Bottom of the lowest band, from local energies, in a hexagonal lattice with space group P6₃/m

A particle in the infinite continuum has H = −∇² + V, where

V = 0.3 C₁ + 0.3 C₂
C₁ = [sin x − sin y − sin(x − y)] sin z
C₂ = [sin(2x − y) − sin(x − 2y) − sin(x + y)] sin z

The coordinates are the phases bᵢ·r of the cell's reciprocal basis, so ∇² = ∂x² + ∂x∂y + ∂y² + 1.5∂z², with energies in units of ħ²b₁²/2m. Reciprocal vectors G = (h, j, l) have integer entries, and |G|² = h² + hj + j² + 1.5l². Bound the least energy E₀, which is measured from V's mean.

Bounds are rounded outwards (lower ones down, upper ones up). Percentages come from the printed numbers.

Term by term V ≥ −(0.3×3 + 0.3×3) = −1.8, and subdividing the cell proves V ≥ v = −0.874. To improve on E₀ ≥ −0.874, write H = (∇ + ∇S)†·(∇ + ∇S) + ε, with S real and periodic. Here ε = V + ∇²S − |∇S|² is the local energy of exp(−S). The first term is nonnegative and annihilates exp(−S), so min ε ≤ E₀ ≤ max ε (Barta).

Build S from C₁ and C₂. Each symmetrized wave C below has −∇²C = tC, so its coefficient in ∇Cᵢ·∇Cⱼ is that in CᵢCⱼ times (tᵢ + tⱼ − t)/2.

wave | t | size at most
C₁ | 2.5 | 3
C₂ | 4.5 | 3
C₃ = cos x + cos y + cos(x − y) | 1 | 3
C₄ = cos(2x − y) + cos(x − 2y) + cos(x + y) | 3 | 3
C₅ = cos 2x + cos 2y + cos(2x − 2y) | 4 | 3
C₆ = cos 2z | 6 | 1
C₇ = cos(3x − y) + cos(2x − 3y) + cos(x + 2y) | 7 | 3
C₈ = cos(3x − 2y) + cos(2x + y) + cos(x − 3y) | 7 | 3
C₉ = [cos x + cos y + cos(x − y)] cos 2z | 7 | 3
C₁₀ = cos 3x + cos 3y + cos(3x − 3y) | 9 | 3
C₁₁ = [cos(2x − y) + cos(x − 2y) + cos(x + y)] cos 2z | 9 | 3
C₁₂ = [cos 2x + cos 2y + cos(2x − 2y)] cos 2z | 10 | 3
C₁₃ = cos(4x − 2y) + cos(2x − 4y) + cos(2x + 2y) | 12 | 3
C₁₄ = [cos(3x − y) + cos(2x − 3y) + cos(x + 2y)] cos 2z | 13 | 3
C₁₅ = [cos(3x − 2y) + cos(2x + y) + cos(x − 3y)] cos 2z | 13 | 3
C₁₆ = [cos 3x + cos 3y + cos(3x − 3y)] cos 2z | 15 | 3
C₁₇ = [cos(4x − 2y) + cos(2x − 4y) + cos(2x + 2y)] cos 2z | 18 | 3

C₁² = 3/4 − (1/2) C₃ + (1/2) C₄ − (1/4) C₅ − (3/4) C₆ + (1/2) C₉ − (1/2) C₁₁ + (1/4) C₁₂, so |∇C₁|² = 15/8 − C₃ + (1/2) C₄ − (1/8) C₅ + (3/8) C₆ − (1/2) C₉ + C₁₁ − (5/8) C₁₂
C₁C₂ = −(1/4) C₇ + (1/4) C₈ + (1/4) C₁₄ − (1/4) C₁₅, so ∇C₁·∇C₂ = −(3/4) C₁₄ + (3/4) C₁₅
C₂² = 3/4 − (1/2) C₄ − (3/4) C₆ + (1/2) C₁₀ + (1/2) C₁₁ − (1/4) C₁₃ − (1/2) C₁₆ + (1/4) C₁₇, so |∇C₂|² = 27/8 − (3/2) C₄ − (9/8) C₆ + (3/8) C₁₃ + (3/2) C₁₆ − (9/8) C₁₇

For S = s₁C₁ + s₂C₂, ε has mean −1.875 s₁² − 3.375 s₂², and its terms include C₁ times 0.3 − 2.5 s₁ and C₂ times 0.3 − 4.5 s₂.

The coefficients 0.12 and 1/15 would make ∇²S cancel V. Tuned for a term-by-term estimate, S = 0.12 C₁ + 0.067 C₂ gives
ε = −0.042150375 − 0.0015 C₂ + 0.0144 C₃ − 0.0004665 C₄ + 0.0018 C₅ − 0.000349875 C₆ + 0.0072 C₉ − 0.0144 C₁₁ + 0.009 C₁₂ − 0.001683375 C₁₃ + 0.01206 C₁₄ − 0.01206 C₁₅ − 0.0067335 C₁₆ + 0.005050125 C₁₇.
The waves add up to at most 0.25942 in size, so E₀ ≥ −0.3016.

Tuned for the true minimum, S = 0.11 C₁ + 0.063 C₂ gives
ε = −0.036082875 + 0.025 C₁ + 0.0165 C₂ + 0.0121 C₃ − 0.0000965 C₄ + 0.0015125 C₅ − 0.000072375 C₆ + 0.00605 C₉ − 0.0121 C₁₁ + 0.0075625 C₁₂ − 0.001488375 C₁₃ + 0.010395 C₁₄ − 0.010395 C₁₅ − 0.0059535 C₁₆ + 0.004465125 C₁₇.
Subdivision proves −0.1312 ≤ ε ≤ 0.065 everywhere.

Since min ε is concave in S, it can be maximized numerically, and then proved by subdivision. The listed waves join S in order of their terms' sizes in the last ε above. The shortfall is measured from the upper end of −0.042262 ≤ E₀ ≤ −0.042261, which Ritz's method and a Schur complement give in 603 fully symmetric functions (the ground state is positive, so it has that symmetry).

waves in S | rounded coefficients of C₁, C₂ | E₀ ≥ | relative shortfall | time
C₁ and C₂ | 0.11, 0.064 | −0.1311 | 210% | 79 ms
+ C₃, C₁₁ | 0.12, 0.064 | −0.0859 | 103% | 0.5 s
+ C₁₂, C₁₄, C₁₅ | 0.12, 0.066 | −0.0692 | 64% | 0.6 s
+ C₅, C₉, C₁₃, C₁₆, C₁₇ | 0.12, 0.066 | −0.0491 | 16% | 0.9 s
+ C₄, C₆, C₇, C₈, C₁₀ | 0.12, 0.066 | −0.0479 | 13% | 0.9 s
+ 17 more from the previous row's ε | 0.12, 0.067 | −0.04305 | 1.9% | 1.5 s

Add one wave to C₁ and C₂ and optimize again, for six of the 15 others. C₃ with a rounded coefficient of 0.025 gives E₀ ≥ −0.0985 (removing 37% of the shortfall), C₉ with 0.0016 gives −0.1157 (17%), C₁₁ with −0.0014 gives −0.0974 (38%), C₁₂ with 0.0019 gives −0.1068 (27%), C₁₄ with 0.00088 gives −0.1161 (17%) and C₁₅ with 0.00071 gives −0.1190 (14%).

Second-order perturbation theory gives −0.3²×(3/4)/2.5 − 0.3²×(3/4)/4.5 ≈ −0.04200, which is provably too high, by about 0.62% of |E₀|.